Glauber dynamics of the hard-core gas on the pyrochlore lattice

Every site of the pyrochlore lattice (each site has 6 neighbours) has a particle (●) or none (○). A configuration's weight has a factor 0 per bond with both ends occupied and 1/4 per particle. At rate 1 each site is redrawn given the rest. Bound the generator's least nonzero decay rate Δ, for all large periodic systems whose sides are multiples of 6 cells.

All bounds and ranges are rounded outwards (lower limits down, upper ones up). The percentage width comes from the printed bounds.

Dobrushin's bound. A one-site difference between two coupled copies heals at rate 1. It spreads to a neighbour no faster than its influence, the total variation by which it changes that neighbour's law. So Δ ≥ 1 − Σ influence. Throughout, outside neighbours are treated as independent, even if shared or adjacent, which only adds cases. A site's law, as one neighbour (the partner) changes, with one row for each value of its odds:
other neighbours | odds ●:○ without the partner | P(●) if the partner is ●, ○ | influence
●●●●● | 0:1 | 0, 0 | 0
○○○○○ | 1:4 | 0, 1/5 | 1/5
Here 1 − (6·1/5) is −1/5, so it fails.

Pairs. Minus the generator is a sum H of projectors hₓ = 1 − (conditional average over site x), which commute unless adjacent, so H² ≥ H + Σ{h,h′} over bonds. Also {h,h′} ≥ −c(h + h′), with c the two sites' maximal correlation given the rest. The largest distinct values:
their odds without each other | joint weights | c²
1:4, 1:4 | [[0,1], [1,4]] | 1²/(1·5·1·5) = 1/25
So the largest c equals the largest influence, and this gains nothing on Dobrushin.

Clusters. A semidefinite program shares the products in H² among the bonds and the connected sets of k sites, so that each set's Σb{h,h′} + Σah is ≥ 0 for every boundary. Then Δ ≥ 1 − Σa, summed over the sets that contain a site.
k | shapes | boundary cases | Δ ≥ (each a constant) | Δ ≥ (each a depends on the neighbours) | unknowns in the latter | seconds
2 | 1 | 2 | fails (≈ −0.20) | fails (≈ −0.20) | 1 | 0.01
3 | 2 | 10 | 0.399 | 0.399 | 7 | 0.03
4 | 3 | 26 | 0.599 | 0.599 | 16 | 0.09
5 | 5 | 89 | 0.601 | 0.601 | 42 | 0.7
Without the positive products of non-neighbours, k = 5 gives 0.598.

Upper bound. Δ ≤ ⟨H²⟩/⟨H⟩ for any test function. Take Σεₓuₓ, with u = 1, 0 on ●, ○ and ε having phases in multiples of π/3 whose differences have mean cosine −1/3 (averaging over the pattern's symmetric images gives every such bond that mean). With dₓ = hₓuₓ, the ratio is 1 + 2Σ_bonds Re(ε*ε′)⟨dd′⟩/Σ_sites |ε|²⟨d²⟩. Each average lies between its extremes over all boundary conditions of a surrounding patch:
patch | ⟨d²⟩ | ⟨dd′⟩ | Δ ≤
10 sites (0.02 s) | 0.06 to 0.144 | 0.0073 to 0.0267 | 0.899
14 sites (0.04 s) | 0.06 to 0.131 | 0.0073 to 0.0244 | 0.889
20 sites (0.5 s) | 0.06 to 0.107 | 0.0073 to 0.02 | 0.864
Per cell, the last is 1 + (−8·0.0073)/(4·0.107). So 0.601 ≤ Δ ≤ 0.864, a width of 30% of the upper bound.